One electron on the bare nuclei of C₆H₆O₂ (SMILES CC(=O)c1ccoc1)

The 14 nuclei of C₆H₆O₂ are fixed by this idealized Z-matrix, in bohr and degrees:
C1
C2 C1 2.85
O3 C2 2.3 C1 121
C4 C2 2.75 C1 118 O3 180
C5 C4 2.7 C2 130 C1 0
C6 C5 2.6 C4 107 C2 180
O7 C6 2.55 C5 110 C4 0
C8 O7 2.55 C6 107 C5 0
H9 C1 2.05 C2 110 O3 120
H10 C1 2.05 C2 110 O3 0
H11 C1 2.05 C2 110 O3 −120
H12 C5 2.05 C4 128 C2 0
H13 C6 2.05 C5 134 C4 180
H14 C8 2.05 C4 133 C2 0
One nonrelativistic electron in ℝ³ has H = −½Δ − Σ Zᵢ/rᵢ in atomic units. We enclose the deepest levels of this ion, C₆H₆O₂⁵⁷⁺.

Bounds are rounded outwards (lower ones down, upper ones up). Percentages come from the printed numbers.

Near a nucleus Z, the other 13 attract by Φ + U₁ + U₂ + …, where the multipole Uₗ has the angular mean square (Mₗrˡ)²/(2l+1), so M₁ is the field. Its 1s level should be near e = −Z²/2 − Φ. Distances are shown rounded, but all sums use them unrounded.
C1: Φ = 6/2.85 + 8/4.49 + 6/4.80 + 6/5.84 + 6/8.35 + 8/9.02 + 6/7.27 + 3×1/2.05 + 1/5.62 + 1/10.1 + 1/8.44 ≈ 10.453, so e ≈ −28.453. The fields, 0.74 from C2, 0.40 from O3, 0.26 from C4, 0.24 from H9 and 9 more, combine to M₁ = 1.47; M₂ = 0.267 and M₃ = 0.204.
C2: Φ = 6/2.85 + 8/2.3 + 6/2.75 + 6/4.94 + 6/6.96 + 8/6.91 + 6/4.76 + 3×1/4.04 + 1/5.75 + 1/8.96 + 1/5.66 ≈ 13.464, so e ≈ −31.464. The fields, 1.5 from O3, 0.79 from C4, 0.74 from C1, 0.26 from C8 and 9 more, combine to M₁ = 0.661; M₂ = 0.757 and M₃ = 0.405.
O3: Φ = 6/4.49 + 6/2.3 + 6/4.40 + 6/6.96 + 6/8.61 + 8/7.94 + 6/5.46 + 2×1/5.82 + 1/4.74 + 1/8.003 + 1/10.7 + 1/5.49 ≈ 9.929, so e ≈ −41.929. The fields, 1.1 from C2, 0.31 from C4, 0.30 from C1, 0.20 from C8 and 9 more, combine to M₁ = 2.12; M₂ = 0.595 and M₃ = 0.220.
C4: Φ = 6/4.80 + 6/2.75 + 8/4.40 + 6/2.7 + 6/4.26 + 8/4.27 + 6/2.60 + 2×1/5.33 + 1/6.51 + 1/4.28 + 1/6.29 + 1/4.27 ≈ 14.217, so e ≈ −32.217. The fields, 0.89 from C8, 0.82 from C5, 0.79 from C2, 0.44 from O7 and 9 more, combine to M₁ = 0.408; M₂ = 0.716 and M₃ = 0.247.
C5: Φ = 6/5.84 + 6/4.94 + 8/6.96 + 6/2.7 + 6/2.6 + 8/4.22 + 6/4.18 + 2×1/5.76 + 1/7.86 + 1/2.05 + 1/4.29 + 1/6.22 ≈ 12.607, so e ≈ −30.607. The fields, 0.89 from C6, 0.82 from C4, 0.45 from O7, 0.34 from C8 and 9 more, combine to M₁ = 1.67; M₂ = 0.542 and M₃ = 0.226.
C6: Φ = 6/8.35 + 6/6.96 + 8/8.61 + 6/4.26 + 6/2.6 + 8/2.55 + 6/4.10 + 2×1/8.27 + 1/10.3 + 1/4.13 + 1/2.05 + 1/5.98 ≈ 12.062, so e ≈ −30.062. The fields, 1.2 from O7, 0.89 from C5, 0.36 from C8, 0.33 from C4 and 9 more, combine to M₁ = 1.98; M₂ = 0.588 and M₃ = 0.291.
O7: Φ = 6/9.02 + 6/6.91 + 8/7.94 + 6/4.27 + 6/4.22 + 2×6/2.55 + 2×1/9.26 + 1/10.8 + 1/6.18 + 1/3.91 + 1/3.89 ≈ 11.058, so e ≈ −43.058. The fields, 0.92 from C6, 0.92 from C8, 0.34 from C5, 0.33 from C4 and 9 more, combine to M₁ = 2.09; M₂ = 0.490 and M₃ = 0.236.
C8: Φ = 6/7.27 + 6/4.76 + 8/5.46 + 6/2.60 + 6/4.18 + 6/4.10 + 8/2.55 + 2×1/7.82 + 1/8.79 + 1/6.19 + 1/5.99 + 1/2.05 ≈ 13.077, so e ≈ −31.077. The fields, 1.2 from O7, 0.89 from C4, 0.36 from C6, 0.34 from C5 and 9 more, combine to M₁ = 1.69; M₂ = 0.644 and M₃ = 0.290.

Cutting space into disjoint balls and their exterior, with Neumann conditions, lowers every level. For a nucleus alone in a ball of radius d, the slopes of hydrogen's regular s and p solutions at Zd give floors, in units of Z²: O (d = 0.7) has its first two levels above −0.503×64 and −0.181×64; C (d = 0.9) has its first two levels above −0.504×36 and −0.183×36; H (d = 0.6) has no level under −2.557. In C4's ball the others attract by at most Σ Z/(distance − 0.9) ≈ 6/3.90 + 6/1.85 + 8/3.50 + 6/1.8 + 6/3.36 + 8/3.37 + 6/1.70 + 2×1/4.43 + 1/5.61 + 1/3.38 + 1/5.39 + 1/3.37, which rounds up to 19.5. The exterior's potential is harmonic, so it is lowest on some ball's surface. For each ball, here are that attraction, the floors under its first two levels, and the floor under the potential on its surface.
ball | others | first | second | surface
C1 | 13.9 | −32.1 | −20.5 | −20.6
C2 | 18.9 | −37.1 | −25.5 | −25.6
O3 | 12.2 | −44.4 | −23.8 | −23.7
C4 | 19.5 | −37.7 | −26.1 | −26.2
C5 | 17.1 | −35.3 | −23.7 | −23.8
C6 | 16.7 | −34.9 | −23.3 | −23.4
O7 | 13.9 | −46.1 | −25.5 | −25.4
C8 | 18.0 | −36.2 | −24.6 | −24.7
H14 (the worst H) | 14.6 | −17.2 | – | −16.3
So at most 8 levels lie under ρ = −26.2, set by C4's surface, and the ground energy is at least −46.1, against −1682 for the united atom.

With that count, Temple's lower bound lies about σ²/(−26.2 − e) under the energy of a trial function with variance σ². A plain 1s has σ² ≈ M₁²/Z² + 9M₂²/2Z⁴ + 45M₃²/Z⁶. The factor 1 + Σ Uₗ(1/(lZ²) + r/((l+1)Z)), over l ≤ L, cancels those multipoles and gains about 9M₁²/4Z⁴ + 15M₂²/2Z⁶ + 525M₃²/8Z⁸.
C1: σ² ≈ 1.47²/36 + 0.267²/288 + 0.204²/1037 ≈ 0.060, and with every remainder bounded it is at most 0.061, costing 0.061/2.25 = 0.027. Polarizing gains 0.0038 + 1.1×10⁻⁵ + 1.6×10⁻⁶, and leaves σ² ≤ 0.00067, 0.00020, 0.00015 for L = 1, 2, 3.
C2: σ² ≈ 0.661²/36 + 0.757²/288 + 0.405²/1037 ≈ 0.014, and with every remainder bounded it is at most 0.015, costing 0.015/5.26 = 0.0029. Polarizing gains 0.00076 + 9.2×10⁻⁵ + 6.4×10⁻⁶, and leaves σ² ≤ 0.0024, 0.00024, 3.4×10⁻⁵ for L = 1, 2, 3.
O3: σ² ≈ 2.12²/64 + 0.595²/910 + 0.220²/5825 ≈ 0.071, and with every remainder bounded it is at most 0.071, costing 0.071/15.7 = 0.0045. Polarizing gains 0.0025 + 1.0×10⁻⁵ + 1.9×10⁻⁷, and leaves σ² ≤ 0.00062, 6.2×10⁻⁵, 5.0×10⁻⁵ for L = 1, 2, 3.
C4: σ² ≈ 0.408²/36 + 0.716²/288 + 0.247²/1037 ≈ 0.0065, and with every remainder bounded it is at most 0.0066, costing 0.0066/6.02 = 0.0011. Polarizing gains 0.00029 + 8.2×10⁻⁵ + 2.4×10⁻⁶, and leaves σ² ≤ 0.0020, 7.5×10⁻⁵, 1.0×10⁻⁵ for L = 1, 2, 3.
C5: σ² ≈ 1.67²/36 + 0.542²/288 + 0.226²/1037 ≈ 0.079, and with every remainder bounded it is at most 0.079, costing 0.079/4.41 = 0.018. Polarizing gains 0.0048 + 4.7×10⁻⁵ + 2.0×10⁻⁶, and leaves σ² ≤ 0.0016, 0.00027, 0.00021 for L = 1, 2, 3.
C6: σ² ≈ 1.98²/36 + 0.588²/288 + 0.291²/1037 ≈ 0.11, and with every remainder bounded it is at most 0.12, costing 0.12/3.86 = 0.031. Polarizing gains 0.0068 + 5.6×10⁻⁵ + 3.3×10⁻⁶, and leaves σ² ≤ 0.0022, 0.00052, 0.00041 for L = 1, 2, 3.
O7: σ² ≈ 2.09²/64 + 0.490²/910 + 0.236²/5825 ≈ 0.069, and with every remainder bounded it is at most 0.069, costing 0.069/16.9 = 0.0041. Polarizing gains 0.0024 + 6.9×10⁻⁶ + 2.2×10⁻⁷, and leaves σ² ≤ 0.00037, 5.5×10⁻⁵, 4.3×10⁻⁵ for L = 1, 2, 3.
C8: σ² ≈ 1.69²/36 + 0.644²/288 + 0.290²/1037 ≈ 0.081, and with every remainder bounded it is at most 0.082, costing 0.082/4.88 = 0.017. Polarizing gains 0.0050 + 6.7×10⁻⁵ + 3.3×10⁻⁶, and leaves σ² ≤ 0.0021, 0.00035, 0.00023 for L = 1, 2, 3.

Lehmann's method treats the 8 functions together: if (H−λ)(H−ρ) is negative on the span of m of them, m levels lie between λ and ρ. Terms between sites are bounded by Cauchy–Schwarz. This and Ritz's upper bounds take 1.4 s of interval arithmetic. The table has each level's enclosure without polarization, its widths before rounding as L grows, and the best enclosure.
level | near | L=0 | widths at L=1, 2, 3 | best | width/Φ
1 | O7 | [−43.0623, −43.0581] | 2×10⁻⁵, 3×10⁻⁶, 2×10⁻⁶ | [−43.060556, −43.060552] | 4×10⁻⁵%
2 | O3 | [−41.9335, −41.9289] | 4×10⁻⁵, 4×10⁻⁶, 3×10⁻⁶ | [−41.931461, −41.931457] | 4×10⁻⁵%
3 | C4 | [−32.2182, −32.2170] | 0.0003, 1×10⁻⁵, 2×10⁻⁶ | [−32.217413, −32.217409] | 3×10⁻⁵%
4 | C2 | [−31.4673, −31.4644] | 0.0004, 5×10⁻⁵, 8×10⁻⁶ | [−31.465329, −31.465320] | 7×10⁻⁵%
5 | C8 | [−31.094, −31.076] | 0.0004, 7×10⁻⁵, 4×10⁻⁵ | [−31.08183, −31.08178] | 0.0004%
6 | C5 | [−30.626, −30.607] | 0.0004, 6×10⁻⁵, 4×10⁻⁵ | [−30.61227, −30.61221] | 0.0005%
7 | C6 | [−30.092, −30.062] | 0.0005, 0.0001, 0.0001 | [−30.06933, −30.06922] | 0.0009%
8 | C1 | [−28.481, −28.453] | 0.0003, 8×10⁻⁵, 6×10⁻⁵ | [−28.45708, −28.45701] | 0.0007%

The O levels spread over at least 1.12, from O7 up to O3. The C levels spread over at least 3.76, from C4 up to C1. To more digits C6's e is in [−30.0623176, −30.0623175], so level 7 lies between 0.00690 and 0.00702 below it. The balls' −46.1 was 7.1% too low.